Magnetization steps of spins 3/2 on a sawtooth chain of 5 triangles

All 11 sites have spin s = 3/2. H = Σ J Sᵢ·Sⱼ over 15 bonds:
J = 1 on 1–2, 1–3, 2–3, 3–4, 3–5, 4–5, 5–6, 5–7, 6–7, 7–8, 7–9, 8–9, 9–10, 9–11, 10–11
Bound the lowest energy E(S) of each total spin. With M the total Sᶻ, which M are provably the ground state's in H − hM?

Bounds on E(S) are rounded outwards (lower ones down, upper ones up), and the largest ε is rounded up. Gaps, steps and percentages come from the printed numbers.

The polarized state has E(33/2) = 15×2.25 = 33.75. A magnon Σ uᵢS⁻ᵢ lowers this by ε if εuᵢ = Σⱼ J sⱼ(uᵢ − uⱼ). Here Σⱼ J sⱼ is 3 on {1,2,4,6,8,10,11} and 6 on {3,5,7,9}, which leads to ε(ε − 9/2)²(ε⁴ − 18ε³ + 99ε² − 162ε + 729/16)(ε⁴ − 18ε³ + 108ε² − 243ε + 2673/16) = 0. The largest ε is the top root of ε⁴ − 18ε³ + 99ε² − 162ε + 729/16, just under 8.6477. With each spin split into 2s spins 1/2, magnons are bosons whose hard cores and SᶻSᶻ repulsion (J > 0) only raise the energy, so E(33/2 − k) ≥ 33.75 − 8.6477k, and ε is the saturation field.

For S = 19/2, split H − 4M into solvable pieces, whose minima add up to a lower bound. S(A) sums the spins on the sites A. M′ is a piece's own M:
  0.5 S(1,2,3)² − 2.5M′ is least at spin 3/2: 0.5×3.75 − 2.5×(3/2) = −1.875; likewise S(9,10,11)²
  0.5 S(3,4,5)² − 1.5M′ is least at spin 1/2: 0.5×0.75 − 1.5×(1/2) = −0.375; likewise S(7,8,9)²
  0.5 S(5,6,7)² − 2.5M′ is least at spin 3/2: 0.5×3.75 − 2.5×(3/2) = −1.875
The pieces' fields total 2.5 on 1, 2, 6, 10, 11; 2.5 + 1.5 = 4 on 3, 5, 7, 9; 1.5 on 4, 8. The field missing on single spins costs at most 5×1.5×(3/2) + 2×2.5×(3/2) = 18.75. Subtract the squares' s(s+1) terms, 28.125. The sum is −2×1.875 − 2×0.375 − 1.875 − 18.75 − 28.125 = −53.25, so at M = S, E(S) ≥ −53.25 + 4S.

A moment bound minimizes ⟨H⟩ requiring only ⟨O†O⟩ ≥ 0 for spin polynomials O of a given degree (at degree 3, scalars and vectors on connected sites), and that S² acts as S(S+1) in the moments used. From degree 2 it also uses two facts about a sector's lowest state: ⟨[H, Sᵢ·Sⱼ×Sₖ]⟩ = 0, and ⟨[O, [H, O]]⟩ ≥ 0 for O = Σ c Sᵢ·Sⱼ. At S = 19/2 the sizes are 21 (<0.1 s), 442 (0.5 s) and 1355 (2 s) moments. Certified bounds on E(S), with the pieces retuned for each S:
S | multiplets | magnons ≥ | pieces ≥ | degree 1 ≥ | degree 2 ≥ | degree 3 ≥ | trial ≤
31/2 | 10 | 25.102 | 24.750 | 8.010 | 24.961 | 25.102 | 25.103
29/2 | 55 | 16.454 | 15.750 | 1.126 | 16.985 | 17.202 | 17.218
27/2 | 220 | 7.806 | 7.750 | −5.060 | 9.736 | 9.996 | 10.043
25/2 | 704 | −0.841 | 0.750 | −10.498 | 3.160 | 3.447 | 3.507
23/2 | 1892 | −9.489 | −5.250 | −15.106 | −2.771 | −2.459 | −2.365
21/2 | 4400 | −18.137 | −11.250 | −18.789 | −8.041 | −7.706 | −7.624
19/2 | 9020 | −26.784 | −15.250 | −21.474 | −12.446 | −12.131 | −12.062
17/2 | 16,500 | −35.432 | −19.250 | −23.484 | −15.822 | −15.504 | −15.401
15/2 | 27,148 | −44.080 | −21.750 | −25.135 | −18.286 | −17.920 | −17.778
13/2 | 40,348 | −52.727 | −23.250 | −26.425 | −20.229 | −19.823 | −19.485
11/2 | 54,220 | −61.375 | −24.750 | −27.352 | −21.785 | −21.368 | −21.131
9/2 | 65,680 | −70.023 | −26.250 | −27.917 | −22.975 | −22.554 | −22.304
7/2 | 71,060 | −78.671 | −26.250 | −28.124 | −23.804 | −23.381 | −22.895
5/2 | 67,232 | −87.318 | −26.250 | −28.126 | −24.274 | −23.854 | −23.387
3/2 | 52,844 | −95.966 | −26.250 | −28.126 | −24.411 | −24.018 | −23.698
1/2 | 29,150 | −104.614 | −26.250 | −28.126 | −24.389 | −24.022 | −23.714

Relative to the spectrum's width, about 33.75 + 23.714 = 57.464, the worst gaps to the trial energies are 141% for magnons (at S = 1/2), 6.9% for pieces (at S = 15/2), 30% for degree 1 (at S = 31/2), 1.6% for degree 2 (at S = 7/2) and 0.85% for degree 3 (at S = 7/2).

M = S is lowest wherever its trial energy − hS is below the lower bound − hS′ of every other spin S′. That proves these steps below saturation:
  M = 15/2 between h = −17.778 + 19.823 = 2.045 and −15.504 + 17.778 = 2.274
  M = 17/2 between h = −15.401 + 17.92 = 2.519 and −12.131 + 15.401 = 3.27
  M = 19/2 between h = −12.062 + 15.504 = 3.442 and −7.706 + 12.062 = 4.356
  M = 21/2 between h = −7.624 + 12.131 = 4.507 and −2.459 + 7.624 = 5.165
  M = 23/2 between h = −2.365 + 7.706 = 5.341 and 3.447 + 2.365 = 5.812
  M = 25/2 between h = 3.507 + 2.459 = 5.966 and 9.996 − 3.507 = 6.489
  M = 27/2 between h = 10.043 − 3.447 = 6.596 and 17.202 − 10.043 = 7.159
  M = 29/2 between h = 17.218 − 9.996 = 7.222 and 25.102 − 17.218 = 7.884
  M = 31/2 between h = 25.103 − 17.202 = 7.901 and 33.75 − 25.103 = 8.647
The widest of these, at 19/33 of the full M, spans 11% of the saturation field. The table leaves M = 1/2, 3/2, 5/2, 7/2, 9/2, 11/2 and 13/2 undecided.